A local energy with a node for a quadratic-plus-quartic potential in three dimensions

(a) A particle in three dimensions has H = −∇² + V with V = 4r⁴ − 4r² (ħ²/2m = 1). E₀ < E₁ < … are its levels among radial states. Bound the excited level E₁.
(b) As in (a), with V = 9r⁴ − 4r².

Bounds are rounded outwards (lower ones down, upper ones up). Gaps and percentages come from the rounded numbers as printed.

(a) Here ∇²ψ = ψ″ + 2ψ′/r, with weight r².

Let ξ = P exp(−∫W dr) have one node. States that vanish at ξ's node form a subspace of codimension one, on which Barta's argument works on each side, so E₁ ≥ inf U with U = Hξ/ξ = V + div W − W² + (2WP′ − ∇²P)/P and div W = W′ + 2W/r. W is chosen to cancel the pole, and primes mean d/dr.

Take P = r² − 1/2 and W = 3r. Then
  2WP′ − ∇²P = 12r² − 6 = 12(r² − 1/2)
  V + div W − W² = 4r⁴ − 13r² + 9
  U = 4r⁴ − 13r² + 21
  U − 52/5 = 4r⁴ − 13r² + 53/5 = 4(r² − 13/8)² + 3/80 ≥ 0
so E₁ ≥ 52/5 = 10.4.

Upper bound. The eigenvalues of H on any two-dimensional subspace, its Ritz values, lie above E₀ and E₁ in turn. Take φ = e^(−3r²/2) and the orthogonal χ = (r² − 1/2)φ. Matrix elements are taken as (g, Hh) = ∫(g′h′ + Vgh). Averaging over the normalized φ², ⟨rⁿ⁺²⟩/⟨rⁿ⟩ = (n + 3)/6, so ⟨r²⟩ = 1/2, ⟨r⁴⟩ = 5/12, ⟨r⁶⟩ = 35/72 and ⟨r⁸⟩ = 35/48. Then
  (φ, Hφ) = ⟨4r⁴ + 5r²⟩ = 5/3 + 5/2 = 25/6
  (φ, Hχ) = ⟨4r⁶ + 3r⁴ − 17r²/2⟩ = 35/18 + 5/4 − 17/4 = −19/18
  (χ, Hχ) = ⟨4r⁸ + r⁶ − 16r⁴ + 45r²/4⟩ = 35/12 + 35/72 − 20/3 + 45/8 = 85/36
  ‖χ‖² = ⟨r⁴ − r² + 1/4⟩ = 5/12 − 1/2 + 1/4 = 1/6
The Ritz values solve (E − 25/6)(E − 85/6) = 361/54, so E₀ ≤ 55/6 − √(5² + 361/54) = 55/6 − √10266/18 < 3.6 and E₁ ≤ 55/6 + √(5² + 361/54) = 55/6 + √10266/18 < 14.8.

So 10.4 ≤ E₁ ≤ 14.8, a gap of 40% of the spacing E₁ − E₀ (10.9). Numerically (uncertified) E₁ ≈ 14.36. On the same scale the lower bound misses it by 36%, and the upper by 4.0%.

(b) Take P = r² − 1/2 and W = 3r. Then
  2WP′ − ∇²P = 12r² − 6 = 12(r² − 1/2)
  V + div W − W² = 9r⁴ − 13r² + 9
  U = 9r⁴ − 13r² + 21
  U − 65/4 = 9r⁴ − 13r² + 19/4 = 9(r² − 13/18)² + 1/18 ≥ 0
so E₁ ≥ 65/4 = 16.25.

Upper bound. Take φ = e^(−2r²) and the orthogonal χ = (r² − 3/8)φ. Averaging over the normalized φ², ⟨rⁿ⁺²⟩/⟨rⁿ⟩ = (n + 3)/8, so ⟨r²⟩ = 3/8, ⟨r⁴⟩ = 15/64, ⟨r⁶⟩ = 105/512 and ⟨r⁸⟩ = 945/4096. Then
  (φ, Hφ) = ⟨9r⁴ + 12r²⟩ = 135/64 + 9/2 = 423/64
  (φ, Hχ) = ⟨9r⁶ + 69r⁴/8 − 25r²/2⟩ = 945/512 + 1035/512 − 75/16 = −105/128
  (χ, Hχ) = ⟨9r⁸ + 21r⁶/4 − 1519r⁴/64 + 187r²/16⟩ = 8505/4096 + 2205/2048 − 22785/4096 + 561/128 = 4041/2048
  ‖χ‖² = ⟨r⁴ − 3r²/4 + 9/64⟩ = 15/64 − 9/32 + 9/64 = 3/32
The Ritz values solve (E − 423/64)(E − 1347/64) = 3675/512, so E₀ ≤ 885/64 − √((231/32)² + 3675/512) < 6.13 and E₁ ≤ 885/64 + √((231/32)² + 3675/512) < 21.53.

So 16.25 ≤ E₁ ≤ 21.53, a gap of 35% of the spacing E₁ − E₀ (15.1). Numerically (uncertified) E₁ ≈ 21.141. On the same scale the lower bound misses it by 32%, and the upper by 2.6%.